The ground-state spin of Mn₆Fe₆ as a tube of 4 stacked triangles

Sites 1, 2, 3, 10, 11, 12 are Mn²⁺ (s = 5/2); sites 4…9 are Fe³⁺ (s = 5/2). H = Σ J Sᵢ·Sⱼ over 21 bonds (model values, cm⁻¹):
J = 50 on 4–5, 4–6, 4–7, 5–6, 5–8, 6–9, 7–8, 7–9, 8–9
J = 10 on 1–4, 2–5, 3–6, 7–10, 8–11, 9–12
J = 1 on 1–2, 1–3, 2–3, 10–11, 10–12, 11–12
Without diagonalizing, which total spin from 0 to 30 has the least energy E(S)? M is the total Sᶻ.

Bounds are rounded outwards (lower ones down, upper ones up). Differences and the percentage come from the printed bounds.

Lieb–Mattis fails on the loop 1–2–3–1, with its 3 antiferromagnetic bonds. A best collinear state turns 2, 3, 4, 8, 9, 10 down and frustrates 2–3, 5–6, 8–9, 11–12, for an energy −3225 + 2×637.5 = −1950 and |M| = 0.

S(A) sums the spins on the sites A, and a ⊗ b → c gives the sizes of two spins and of their sum. In a coupled state Sᵢ acts as gᵢS(A) (projection theorem), with g = 1 at first. Joining A to B adds the energy K times the product S(A)·S(B), where K = Σ J gᵢgⱼ over the bonds between them:
  Align S(1,6,12) to 15/2: g = 1/3.
  Align S(2,8) to 5: g = 1/2.
  Align S(3,4,10) to 15/2: g = 1/3.
  Align S(5,11) to 5: g = 1/2.
  S(1,6,12) with S₉, 15/2 ⊗ 5/2 → 5: product (30 − 63.75 − 8.75)/2 = −21.25, K = 50×(1/3) + 10×(1/3) = 20, energy −425; g scales by (63.75 − 21.25)/30 = 17/12 and −5/12.
  S(3,4,10) with S₇, 15/2 ⊗ 5/2 → 5: product (30 − 63.75 − 8.75)/2 = −21.25, K = 50×(1/3) + 10×(1/3) = 20, energy −425; g scales by (63.75 − 21.25)/30 = 17/12 and −5/12.
  S(1,6,9,12) with S(3,4,7,10), 5 ⊗ 5 → 4: product (20 − 30 − 30)/2 = −20, K = 2×1×(17/36)×(17/36) + 2×10×(17/36)×(17/36) + 50×(17/36)×(17/36) + 50×(−5/12)×(−5/12) = 1781/72, energy −8905/18; g scales by 1/2 and 1/2.
  S(1,3,4,6,7,9,10,12) with S(2,8), 4 ⊗ 5 → 9: product (90 − 20 − 30)/2 = 20, K = 2×1×(17/72)×(1/2) + 2×50×(−5/24)×(1/2) = −733/72, energy −3665/18; g scales by (20 + 20)/90 = 4/9 and 5/9.
  S(1,2,3,4,6…10,12) with S(5,11), 9 ⊗ 5 → 4: product (20 − 90 − 30)/2 = −50, K = 2×10×(5/18)×(1/2) + 2×50×(17/162)×(1/2) + 50×(5/18)×(1/2) + 2×1×(17/162)×(1/2) = 407/27, energy −20350/27.
So min E ≤ −2×425 − 8905/18 − 3665/18 − 20350/27 = −62155/27, with S = 4. A matrix-product state certifies E(0) ≤ −2565.9. Any sector with a lower bound above that is out.

Split H − 155M into solvable pieces, whose minima add up to a lower bound. M′ is a piece's own M:
  10 S₁·S₄ − 30M′ is least at 5/2 ⊗ 5/2 → 2: 10×(−5.75) − 30×2 = −117.5; likewise S₂·S₅, S₃·S₆, S₇·S₁₀, S₈·S₁₁ and S₉·S₁₂
  50 S₄·S₇ − 50M′ is least at 5/2 ⊗ 5/2 → 0: 50×(−8.75) − 50×0 = −437.5; likewise S₅·S₈ and S₆·S₉
  0.5 S(1,2,3)² − 125M′ is least at spin 15/2: 0.5×63.75 − 125×(15/2) = −905.625; likewise S(10,11,12)²
  25 S(4,5,6)² − 75M′ is least at spin 1/2: 25×0.75 − 75×(1/2) = −18.75; likewise S(7,8,9)²
The pieces' fields total 125 + 30 = 155 on 1, 2, 3, 10, 11, 12; 75 + 50 + 30 = 155 on 4…9. Subtract the squares' s(s+1) terms, 1338.75. The sum is −6×117.5 − 3×437.5 − 2×905.625 − 2×18.75 − 1338.75 = −5205, so at M = S, E(S) ≥ −5205 + 155S. That reaches −2565.9 at S ≈ 17.03, and excludes S ≥ 18.

A moment bound minimizes ⟨H⟩ requiring only ⟨O†O⟩ ≥ 0 for spin polynomials O of a given degree (at degree 3, scalars and vectors on connected sites), and that S² acts as S(S+1) in the moments used. Optimality adds two facts about a sector's lowest state: ⟨[H, Sᵢ·Sⱼ×Sₖ]⟩ = 0, and ⟨[O, [H, O]]⟩ ≥ 0 for O = Σ c Sᵢ·Sⱼ. Certified bounds on E(S) (costs are for S = 0), with a dash where one wasn't run:
S | multiplets | degree 1 (10 moments, <0.1 s) ≥ | degree 2 (232, 0.2 s) ≥ | + optimality (232, 0.2 s) ≥ | + degree 3 (1272, 4 s) ≥ | trial ≤
0 | 1,949,156 | −3176.3 | −2620.1 | −2609.1 | −2575.1 | −2565.9
1 | 5,696,691 | −3174.1 | −2618.3 | −2607.4 | −2573.5 | −2562.6
2 | 9,010,561 | −3169.8 | −2614.7 | −2603.9 | −2570.0 | −2556.5
3 | 1.2×10⁷ | −3163.2 | −2609.1 | −2598.6 | −2564.6 | –
4 | 1.3×10⁷ | −3154.4 | −2601.7 | −2591.3 | −2557.2 | −2302.0
5 | 1.4×10⁷ | −3143.3 | −2592.3 | −2582.0 | −2547.7 | –
6 | 1.5×10⁷ | −3129.7 | −2580.8 | −2570.6 | −2536.2 | –
7 | 1.4×10⁷ | −3113.7 | −2567.1 | −2557.0 | – | –
8 | 1.3×10⁷ | −3094.9 | −2551.1 | – | – | –
9 | 1.1×10⁷ | −3073.2 | −2532.7 | – | – | –
10 | 9,383,451 | −3048.4 | −2511.4 | – | – | –
11 | 7,582,366 | −3020.0 | −2487.1 | – | – | –
12 | 5,891,666 | −2987.7 | −2459.1 | – | – | –
13 | 4,401,891 | −2950.8 | −2426.8 | – | – | –
14 | 3,160,729 | −2908.4 | −2388.8 | – | – | –
15 | 2,179,100 | −2859.1 | −2339.9 | – | – | –
16 | 1,440,516 | −2800.7 | −2252.6 | – | – | –
17 | 911,416 | −2730.1 | −2128.7 | – | – | –
The spins not listed are already excluded.

Degree 1 removes none; degree 2 removes S = 8 to 17; optimality removes S = 7; degree 3 removes S = 3 to 6. E(0) is enclosed to 9.2 cm⁻¹ (0.36% of 2565.9). The bounds don't decide among S = 0, 1 and 2. The trial energy for S = 1 is 3.3 cm⁻¹ above that for 0, and E(1) is enclosed to 10.9.

Uncertified, symmetrized ⟨Sᵢ·Sⱼ⟩ at S = 0 in the last relaxation (trial state in brackets), for one bond of each symmetry class: −3.67 (−3.78) on 1–2, −6.23 (−6.27) on 1–4, −3.62 (−3.61) on 4–5, −7.29 (−7.22) on 4–7.